A donor in a parabolic dot

The confinement has ω_x = 0.25, ω_y = 0.25 and ω_z = 0.5. In effective atomic units and without spin, H = ½p² + 0.03125x² + 0.03125y² + 0.125z² − 1/r. Enclose E, the lowest level with L_z = m = 0 and odd parity under z → −z, in the 3D continuum.

Bounds, including intermediate ones, are rounded outwards (lower ones down, upper ones up). Gaps and percentages come from the printed numbers.

Expanded, H = H₀ − 1/r with H₀ = ½p² + 0.03125ρ² + 0.125z², where ρ² = x² + y². Its transverse frequency is 0.25. Its spectrum in the sector starts at E₀ = 0.25 + 1.5·0.5 = 1.

Dropping the harmonic terms leaves the Coulomb level n = 2, so E ≥ −1/8. Giving 0.215p² to the attraction puts its level n = 2 at −0.125/0.43. Then H₀ − 0.215p² starts at 1·√0.57 ≥ 0.7549. Together, E ≥ 0.4642. From above, the trial function r e^(−λr) with nℓ = 2p has ⟨H⟩ = 0.5λ² − 0.5λ + 0.65625/λ², and λ = 1.2 gives E ≤ 0.5758.

To prove E ≥ ε, show that H − ε has no negative eigenvalue. For a share t of the kinetic energy, write H − ε = [t(p² + λ²)/2 − 1/r] + W. The bracket is diagonal in the Sturmians, which are Coulomb functions with the common exponent λ and ⟨1/r⟩ = 1. Its entries are tλn − 1, with n = radial nodes + ℓ + 1, so only the first few are negative. If W ≥ 0, then W ≥ WP(PWP)⁻¹PW for any projector P (Aronszajn), and with P on a few Sturmians that leaves a finite matrix. For one function φ, with w = ⟨s, Wφ⟩ on each Sturmian s, the determinant changes sign, so that one negative eigenvalue is lifted, if ⟨φ, Wφ⟩ + Σw²/(tλn − 1) < 0. Sturmians left out of a table have w = 0.

Take t = 0.305, λ = 1.5 and ε = 0.4905. Then H₀ − 0.1525p² starts at 1·√0.695 ≥ 0.83366. That is at least ε + tλ²/2 = 0.833625, so W ≥ 0. For the single Sturmian φ with nℓ = 2p,
  Wφ = [2.085/r − 1.6155 + 0.03125ρ² + 0.125z²]φ.
The table has each operator's element between s and φ at λ = 1. By scaling, w is their sum with the weights −1.6155/1.5 = −1.077, 0.03125/1.5³ ≈ 0.0092593 and 0.125/1.5³ ≈ 0.037037, plus 2.085 for s = φ.
s (nℓ) | overlap | ρ² | z² | w | tλn − 1 | w²/(tλn − 1)
2p | 2 | 6 | 9 | 0.3199 | −0.085 | −1.204
3p | −1 | −9 | −27/2 | 0.4937 | 0.3725 | 0.6543
4p | 0 | 9√10/5 | 27√10/10 | 0.3689 | 0.83 | 0.1640
4f | 0 | −12√10/5 | 12√10/5 | 0.2108 | 0.83 | 0.05354
5p | 0 | −3√5/5 | −9√5/10 | −0.08696 | 1.2875 | 0.005873
5f | 0 | 6√5/5 | −6√5/5 | −0.07454 | 1.2875 | 0.004316
The last column and ⟨φ, Wφ⟩ = 0.3199 add up to −0.0021 < 0. That lifts the bracket's only negative entry, so E ≥ 0.4905.

A mixture φ = Σ c·s does better, at t = 0.36, λ = 1.3 and ε = 0.493. Then H₀ − 0.18p² starts at 1·√0.64 ≥ 0.80000. That covers ε + tλ²/2 = 0.7972. With ⟨X⟩ for ⟨s, Xφ⟩ at λ = 1.3,
  w = ⟨s, Wφ⟩ = 0.832·n·c − 1.338⟨1⟩ + 0.03125⟨ρ²⟩ + 0.125⟨z²⟩.
s (nℓ) | c | ⟨1⟩ | ⟨ρ²⟩ | ⟨z²⟩ | w | tλn − 1 | w²/(tλn − 1)
2p | 20 | 30.769 | 52.029 | 78.044 | 3.492 | −0.064 | −190.5
3p | 0 | −14.168 | −68.976 | −103.46 | 3.869 | 0.404 | 37.05
4p | −1 | −3.077 | 24.51 | 36.76 | 6.150 | 0.872 | 43.37
4f | 0 | 0 | −58.17 | 58.17 | 5.453 | 0.872 | 34.10
5p | 0 | 1.632 | 16.75 | 25.13 | 1.481 | 1.34 | 1.637
5f | 0 | 0 | 3.185 | −3.185 | −0.2986 | 1.34 | 0.067
6p | 0 | 0 | −15.33 | −22.99 | −3.353 | 1.808 | 6.218
6f | 0 | 0 | 16.39 | −16.39 | −1.537 | 1.808 | 1.307
7p | 0 | 0 | 3.231 | 4.847 | 0.7068 | 2.276 | 0.22
7f | 0 | 0 | −4.487 | 4.487 | 0.4207 | 2.276 | 0.078
Here Σ cw = 63.69 and the last column sums to −66.45. Their total is negative, so E ≥ 0.493.

Now P takes all Sturmians with n ≤ N. The upper bound is Rayleigh–Ritz's in the same shells, with its own λ, and both are checked in interval arithmetic.
N | functions | λ | t | lower | upper | gap/binding | seconds, given λ
2 | 1 | 1.4 | 0.332 | 0.4917 | 0.576 | 0.17 | 0.009
3 | 2 | 1.9 | 0.2166 | 0.4937 | 0.530 | 0.072 | 0.01
4 | 4 | 1.5 | 0.3016 | 0.49625 | 0.5040 | 0.015 | 0.01
6 | 9 | 1.5 | 0.3013 | 0.49682 | 0.49765 | 0.0017 | 0.01
8 | 16 | 2 | 0.199 | 0.496986 | 0.497085 | 2.0e-4 | 0.02
11 | 30 | 2.5 | 0.138 | 0.4970295 | 0.49703303 | 7.0e-6 | 0.02
15 | 56 | 3 | 0.1 | 0.497032566 | 0.497032579 | 2.6e-8 | 0.01
The binding energy obeys 0.502967421 ≤ E₀ − E ≤ 0.502967434, and relative gaps use its lower end. The earlier lower bounds fall short of the best upper one by 124% (free atom), 6.5% (shared kinetic energy), 1.3% (one-function projection) and 0.80% (mixture).

Keeping only the lowest angular momenta, at N = 8 and the same λ, with t searched afresh:
max ℓ | its weight in ψ at N = 15 (uncertified) | lower | upper
1 | 0.9748 | 0.4959 | 0.519
3 | 0.0246 | 0.49698 | 0.4981
5 | 6.0e-4 | 0.496986 | 0.497117

The best Ritz function's moments (uncertified), with the first trial's in brackets, are ⟨1/r⟩ ≈ 0.555 (0.600), ⟨ρ²⟩ ≈ 2.52 (2.08) and ⟨z²⟩ ≈ 2.47 (3.13).

Varying a factor on the confining frequencies:
factor | E₀ | binding at least | at most
0.3 | 0.3 | 0.30123 | 0.30124
0.7 | 0.7 | 0.42953 | 0.42954
1 | 1 | 0.50296 | 0.50297
1.4 | 1.4 | 0.58567 | 0.58568

The sector's lowest level of H + gρ² is concave in g, and its slope is the mean ⟨ρ²⟩. So the chords between lower bounds at ±g and E ≤ 0.497032579 enclose that mean.
g | lower at g | lower at −g | mean ≥ | ≤
0.009 | 0.518886740 | 0.473248807 | 2.42 | 2.65
0.0009 | 0.499295454 | 0.494750635 | 2.514 | 2.536
0.00009 | 0.497259702 | 0.496805239 | 2.5235 | 2.5260